A two-dimensional acceptor with heavy–light hole mixing

In effective atomic units H = ½p² + 0.25[(p_x² − p_y²)σ_x + 2p_xp_yσ_y] − 1/r, with Pauli matrices σ for the two hole subbands. Enclose E, the lowest level with F_z = L_z + σ_z = 3, in the 2D continuum.

Bounds are rounded outwards (lower ones down, upper ones up), and each ε up to which W ≥ 0 is proved is rounded down. Gaps and percentages come from the printed numbers.

The bands' inverse masses are 0.5 and 1.5. The kinetic energy is ½p·Gp for a 4×4 matrix G, whose symmetric choice has eigenvalues 0, 1 (×2) and 2. The momenta commute, so ½iε_abσ_z can be added to G_ab for free, which makes them 0.5 (×3) and 2.5.

The kinetic energy is at least 0.25p², and the sector's lowest Coulomb level has n = 5/2, so E ≥ −1/(2·0.5·2.5²) ≥ −0.1600. From above, the trial function r² e^(−λr) with n, m, spin = 5/2, 2, ↑ has ⟨H⟩ = 0.5λ² − 0.4λ, and λ = 0.4 gives E ≤ −0.08.

To prove E ≥ ε, show that H − ε has no negative eigenvalue. For a share t of the kinetic energy, write H − ε = [t(p² + λ²)/2 − 1/r] + W. The bracket is diagonal in the Sturmians, which are Coulomb functions with the common exponent λ and ⟨1/r⟩ = 1. Its entries are tλn − 1, with n = radial nodes + |m| + ½, so only the first few are negative. W is a sum of squares ‖Xψ‖². Projecting each Xψ on a few Sturmians can only lower it, and leaves a finite matrix (Bazley–Fox).

Take t = 0.49, λ = 0.69 and ε = −0.1167, so that W = ½p·(G − 0.49)p + 0.0000555. Drop the last term, which is positive. Let c₁ to c₈ be ψ's coefficients on (n, m, spin) = (5/2, 2, ↑), (7/2, 2, ↑), (9/2, 2, ↑), (9/2, 4, ↓), (11/2, 2, ↑), (11/2, 4, ↓), (13/2, 2, ↑), (13/2, 4, ↓). The bracket is nonnegative on all others, and on these it gives
  −0.15475c₁² + 0.18335c₂² + 0.52145c₃² + 0.52145c₄² + 0.85955c₅² + 0.85955c₆² + 1.19765c₇² + 1.19765c₈².
Projected on n ≤ 11/2, the term in p·(G − t)p adds
  0.4347(c₁ + 0.4152c₂ − 0.08316c₃ − 1.307c₄ − 0.1553c₅ − 0.5325c₆ − 0.07984c₇ − 0.2165c₈)²
  + 0.4901(c₂ + 0.4216c₃ + 0.07811c₄ − 0.3739c₅ − 1.282c₆ − 0.1923c₇ − 0.5214c₈)²
  + 0.4497(c₃ + (25√7/357)c₄ + 0.009580c₅ + 0.002711c₆ − 0.4561c₇ − 1.237c₈)²
  + 0.03004(c₄ + 0.2550c₆ − 0.03502c₈)²
  + 0.01030(c₅ + (25√3/153)c₆ + (√2/2)c₇ + 0.6328c₈)²
  + 0.02614(c₆ + (√5/5)c₈)²
  + 0.003450(c₇)²
  + 0.02043(c₈)².
The sum has the diagonal 0.280, 0.748, 1.06, 1.31, 0.949, 1.82, 1.32, 2.07. Eliminating c₈ down to c₁ gives the pivots 2.07, 1.27, 1.74, 0.906, 1.27, 0.809, 0.427, 0.019. With no negative pivots, E ≥ −0.1167.

Now every square is projected on n ≤ N + 1. The upper bound is Rayleigh–Ritz's on n ≤ N, with its own λ, and both are checked in interval arithmetic.
N | functions | λ | t | lower | upper | gap/binding | seconds, given λ
5/2 | 1 | 0.7 | 0.47 | −0.1154 | −0.080 | 0.31 | 0.02
7/2 | 2 | 0.65 | 0.498 | −0.1142 | −0.080 | 0.30 | 0.03
9/2 | 4 | 0.65 | 0.498 | −0.11310 | −0.11232 | 0.0069 | 0.03
13/2 | 8 | 0.65 | 0.498 | −0.112872 | −0.112772 | 8.9e-4 | 0.03
17/2 | 12 | 1 | 0.22 | −0.1128268 | −0.1128127 | 1.2e-4 | 0.03
23/2 | 18 | 1 | 0.22 | −0.1128194 | −0.1128167 | 2.4e-5 | 0.03
31/2 | 26 | 1.2 | 0.15 | −0.11281797 | −0.112817768 | 1.8e-6 | 0.04
43/2 | 38 | 1.5 | 0.1 | −0.112817830 | −0.112817815 | 1.3e-7 | 0.04
The binding energy obeys 0.112817815 ≤ −E ≤ 0.112817830, and relative gaps use its lower end. The earlier lower bounds fall short of the best upper one by 42% (heaviest mass) and 3.4% (the worked projection).

At N = 23/2 and λ = 1, a small t leaves more Sturmians with tλn < 1, and a large t makes W ≥ 0 fail sooner:
t | 1/(tλ) | W ≥ 0 is proved up to ε = | lower
0.02 | 50.0 | −0.0100 | none found
0.06 | 16.7 | −0.0300 | none found
0.1 | 10.0 | −0.0500 | −0.1128203
0.22 | 4.55 | −0.1100 | −0.1128194
0.35 | 2.86 | −0.1750 | −0.1751

The best Ritz function's moments (uncertified), with the first trial's in brackets, are ⟨1/r⟩ ≈ 0.226 (0.160), ⟨r⟩ ≈ 5.44 (7.50), ⟨p²⟩ ≈ 0.400 (0.160) and ⟨σ_z⟩ ≈ 0.573 (1.00). The weights of abs(m) = 2 and 4 are 0.7867 and 0.2133.

Other levels, bounded the same way:
sector | level | lower | upper | level − E ≥ | ≤
F_z = 1 | 1 | −2.52803 | −2.52770 | −2.41522 | −2.41488
F_z = 2 | 1 | −0.29700 | −0.29699 | −0.18419 | −0.18417

Varying a factor on the mixing:
factor | binding at least | at most
0.3 | 0.08228 | 0.08229
0.6 | 0.08979 | 0.08980
0.9 | 0.10504 | 0.10505
1 | 0.11281 | 0.11282